The one-dimensional exponential model of [H–He–H]⁺

Three electrons on a continuous line repel by w(r) = exp(−r/3), in atomic units. Fixed nuclei of charges 1, 2 and 1 at x = −1.75, 0.25 and 1.75 attract each with v(x) = −exp(−|x + 1.75|/3) − 2 exp(−|x − 0.25|/3) − exp(−|x − 1.75|/3). E is the lowest doublet, and E′ the lowest quartet. Nuclear repulsion is not included.

Bounds, including those on v and orbital energies, are rounded outwards (lower ones down, upper ones up). Gaps come from the printed numbers.

Cutting the line at ±11 with Neumann conditions can only lower E, and v ≥ −0.116 outside. With one, two or three electrons out there, their repulsion dropped and the rest bounded as below, the energy is at least −4.497 − 0.116 = −4.613, −2.604 − 2 × 0.116 = −2.836 or −3 × 0.116 = −0.348. So a lower bound for |x| < 11 holds on the whole line, up to −4.613.

At the nuclei, v(−1.75) = −1 − 2 exp(−2/3) − exp(−7/6) = −2.338, v(0.25) = −exp(−2/3) − 2 − exp(−0.5) = −3.120 and v(1.75) = −exp(−7/6) − 2 exp(−0.5) − 1 = −2.524. Inside the cuts, orbitals 1 to 4 have energies of at least −2.604, −1.998, −1.535, −1.090. Dropping w gives E ≥ −2 × 2.604 − 1.998 = −7.206.

A preliminary trial state gives E ≤ −5.45. Bazley's inequality w ≥ P[P(w + c)⁻¹P]⁻¹P − c holds for any projection P and shift c > 0. If P keeps the orbital products with energy under the cutoff −5.45 + 3c, all others stay at or above −5.45, and a finite matrix gives the bound. Projected singly, the pairs in the orbitals (1,1,2), even or odd under exchange, would trade means for harmonic means:
pair | number | ⟨w⟩ | 1/⟨1/(w + 0.2)⟩ − 0.2
(1,1) even | 1 | 0.736 | 0.700
(1,2) odd | 1.5 | 0.606 − 0.094 ≈ 0.512 | 0.481
(1,2) even | 0.5 | 0.606 + 0.094 ≈ 0.700 | 0.658
First order is about −7.206 + 0.736 + 1.5 × 0.512 + 0.5 × 0.700 ≈ −5.352. The cutoff −4.85 keeps 30 doublets and gives −5.462. The best trial state's main configurations in the first eight orbitals have these uncertified weights.
orbitals | energy | in that matrix's lowest state | in the best trial state
(1,1,2) | −2 × 2.604 − 1.998 = −7.206 | 0.8785 | 0.8747
(1,2,3) | −2.604 − 1.998 − 1.535 = −6.137 | 0.0592 | 0.0613
(1,1,4) | −2 × 2.604 − 1.090 = −6.298 | 0.0522 | 0.0534
(1,1,3) | −2 × 2.604 − 1.535 = −6.743 | 0.0083 | 0.0082
(1,3,4) | −2.604 − 1.535 − 1.090 = −5.229 | 0.0005 | 0.0006
(2,2,4) | −2 × 1.998 − 1.090 = −5.086 | 0.0003 | 0.0003
(1,2,2) | −2.604 − 2 × 1.998 = −6.600 | 0.0004 | 0.0003
all others | – | 0.0006 | 0.0012

Rayleigh–Ritz with walls at ±11 gives upper bounds, and gaps are relative to w's effect, 1.75.
c | cutoff | Neumann states | lower | upper | gap | time
0.2 | −4.85 | 30 | −5.4611 | −5.4554 | 0.33% | 40 ms
0.5 | −3.95 | 79 | −5.4585 | −5.4560 | 0.14% | 50 ms
1 | −2.45 | 290 | −5.45729 | −5.45642 | 0.050% | 0.098 s
2 | 0.55 | 1415 | −5.45682 | −5.45656 | 0.015% | 1.6 s
So −5.45682 ≤ E ≤ −5.45656. Removing electrons in turn (the least spin is lowest, by Lieb–Mattis) leaves [H–He–H]²⁺ in [−4.49681, −4.49679], costing 0.95975 to 0.96003, then [H–He–H]³⁺ in [−2.60378, −2.60377], costing 1.89301 to 1.89304.

The same method encloses the other state.
state | bound without w (inside the cuts) | main orbitals and weight | lower | upper | minus E
lowest quartet | −6.137 | (1,2,3), 89% | −4.829585 | −4.829519 | [0.626975, 0.627301]

Moving the three nuclei gives:
spacings | nuclear repulsion | that plus E | E′ − E
1, 0.5 | 2w(0.5) + 2w(1) + w(1.5) = 3.7326 | [−2.37055, −2.36991] | [0.94282, 0.94357]
1.5, 1 | 2w(1) + 2w(1.5) + w(2.5) = 3.0807 | [−2.72042, −2.71988] | [0.79265, 0.79337]
2, 1.5 | 2w(1.5) + 2w(2) + w(3.5) = 2.551299 | [−2.90553, −2.90526] | [0.626975, 0.627301]
2.5, 2 | 2w(2) + 2w(2.5) + w(4.5) = 2.1192 | [−2.99184, −2.99113] | [0.47497, 0.47579]
3.5, 3 | 2w(3) + 2w(3.5) + w(6.5) = 1.4731 | [−3.01832, −3.01780] | [0.25955, 0.26019]
The total falls at each step outwards.